Weighted clusters for the transverse-field Ising antiferromagnet on the frustrated bilayer square lattice, J = (1, 0.5, 1), h = 3

Spins 1/2 with Pauli matrices X, Y, Z sit on the infinite frustrated bilayer square lattice. Its 2D cell has two sites (A1, A2), and A1(1,0) is A1 shifted by (1,0) cells. Each cell's nine bonds form three symmetry classes:
class 1, J₁ = 1: A1–A1(1,0), A1–A1(0,1), A2–A2(1,0), A2–A2(0,1) (in a layer, making separate nets)
class 2, J₂ = 0.5: A1–A2 (rungs, making dimers)
class 3, J₃ = 1: A1–A2(1,0), A1–A2(−1,0), A1–A2(0,1), A1–A2(0,−1) (diagonals between the layers, making separate nets)
H = Σ J ZᵢZⱼ − h Σ Xᵢ counts each bond once, with h = 3. Bound the ground-state energy per site, e.

Bounds are rounded outwards (lower ones down, upper ones up), and a tiny safety margin can shift even round values. Gaps and percentages come from the printed numbers.

Let z₁, z₂, z₃ be the means of ⟨ZZ⟩ over each class and x that of ⟨X⟩ over the sites. Then e = 2z₁ + 0.25 z₂ + 2z₃ − 3x. A site's X term anticommutes with its half of its bonds, of norm 4.25. Their squares add, so e ≥ −√(3² + 4.25²) ≥ −5.2022.

Any state bounds e from above. These repeat a unit along the given cell vectors, perhaps with commuting or disjoint gates on top, so that interval arithmetic can evaluate them on the infinite lattice.
optimized unit | repeated by | e ≤
four unentangled spins | (1,1) (1,−1) | −4.35 + 10⁻⁶
four spins with 18 commuting gates exp(−iθSᶻSᶻ), one a bond, in local axes | (1,1) (1,−1) | −4.3539
one 16-site cluster | (2,−2) (1,3) | −4.3525
one 16-site cluster joined by four 4-site gates | (2,2) (2,−2) | −4.3535

For Anderson's cluster bound, spread one cell's total couplings, 4 for z₁, 0.5 for z₂, 4 for z₃ and −6 for x, over the matching terms in a cluster, to make an operator W. Averaged over its symmetry copies, ⟨W⟩ = 2e in the ground state, so e ≥ λ/2 for its lowest eigenvalue λ. The weights can be tuned, and other terms added with weights that cancel over equivalent places, since neither changes that average. These are five of 50 clusters tried with tuned weights, each the best trade-off of bound and simplicity in its size range:
I, A1 with four of its nine neighbours: A1, A1(−1,0), A2, A2(−1,0), A1(1,0)
II, a triangle with four of its 13 neighbours: A1, A2, A2(1,0), A2(0,1), A2(0,−1), A1(0,1), A1(0,−1)
III, A1 with eight of its nine neighbours: A1, A1(1,0), A1(−1,0), A1(0,1), A1(0,−1), A2(1,0), A2(−1,0), A2(0,1), A2(0,−1)
IV, a class-2 bond with its eight neighbours: A1, A2, A1(1,0), A1(−1,0), A1(0,1), A1(0,−1), A2(1,0), A2(−1,0), A2(0,1), A2(0,−1)
V, A1 with its nine neighbours and two further sites: A1, A1(−1,0), A2, A2(−1,0), A1(1,0), A2(1,0), A1(0,1), A1(0,−1), A2(0,1), A2(0,−1), A1(−1,1), A1(−1,−1)

The table has certified lower bounds on e, with the number of free weights in brackets. The gap is from a row's best bound to the best trial state's energy, relative to that energy's magnitude, 4.3539.
cluster | sites | bonds by class | equal weights | tuned weights | added pair terms | added three-site terms | gap | seconds
I | 5 | 3+2+3 | −4.4305 | −4.4049 (9) | −4.4017 (19) | −4.3997 (58) | 1.1% | 0.1
II | 7 | 5+3+5 | −4.4581 | −4.3692 (9) | −4.3679 (22) | −4.3676 (85) | 0.31% | 0.8
III | 9 | 4+4+4 | −4.6646 | −4.3590 (2) | −4.3590 (8) | −4.3590 (39) | 0.12% | 0.5
IV | 10 | 8+5+8 | −4.5318 | −4.3578 (2) | −4.3563 (4) | −4.3558 (11) | 0.044% | 1
V | 12 | 12+5+12 | −4.4549 | −4.3569 (25) | not run | not run | 0.069% | 4
On IV, tuned weights close 98% of the gap from −4.5318, added pair terms 0.84% and added three-site terms 0.28%.

Number the sites of III from 1 to 9. Each row's terms share its weight evenly.
for | terms | equal weight | mean in a ground state of that W | tuned weight
z₁ | 1–2, 1–3, 1–4, 1–5 | 4 | −0.788 | 4
z₂ | 2–6, 3–7, 4–8, 5–9 | 0.5 | 0.625 | 0.5
z₃ | 1–6, 1–7, 1–8, 1–9 | 4 | −0.788 | 4
x | 1 | −2/3 | 0.128 | −3.2
x | 2, 3, 4, 5 | −8/3 | 0.609 | −1.4
x | 6, 7, 8, 9 | −8/3 | 0.609 | −1.4
Equal weights let x be 0.128 on site 1 but 0.609 on the equivalent site 6. Tuning gives these two terms the weights −3.2 and −0.35, and both means become 0.414 in a mixture of the tuned W's lowest states. With these rounded weights, interval Cholesky factorization proves W ≥ −8.7181, so e ≥ −4.3591. The table's −4.3590 comes from a separate certificate, with the weights tuned to seven decimals.

The best lower bound is the table's entry for IV with added three-site terms, whose certificate isn't printed. So −4.3558 ≤ e ≤ −4.3539. Diagonalizing 16 sites with periods (2,2) (2,−2) gives an uncertified −4.3541.

Retuning cluster IV, without added terms, at other values of h gives these bounds, beside its uncertified means:
h | e ≥ | z₁ | z₂ | z₃ | x
0 | −3.7501 | −1.00 | 1.00 | −1.00 | 0.00
1 | −3.8168 | −0.98 | 0.98 | −0.98 | 0.13
2 | −4.0181 | −0.93 | 0.93 | −0.93 | 0.27
4 | −4.8484 | −0.68 | 0.66 | −0.68 | 0.58
5 | −5.5156 | −0.46 | 0.42 | −0.46 | 0.76
7 | −7.2497 | −0.19 | 0.12 | −0.19 | 0.93
Used as a trial state at another h, the original ground state has energy e + (−x)(h − 3), which can't be below that row's bound. Since e ≤ −4.3539, h = 4 gives x ≤ (−4.8484 + 4.3539)/(−1) ≤ 0.495 and h = 2 gives x ≥ (−4.0181 + 4.3539)/1 ≥ 0.335.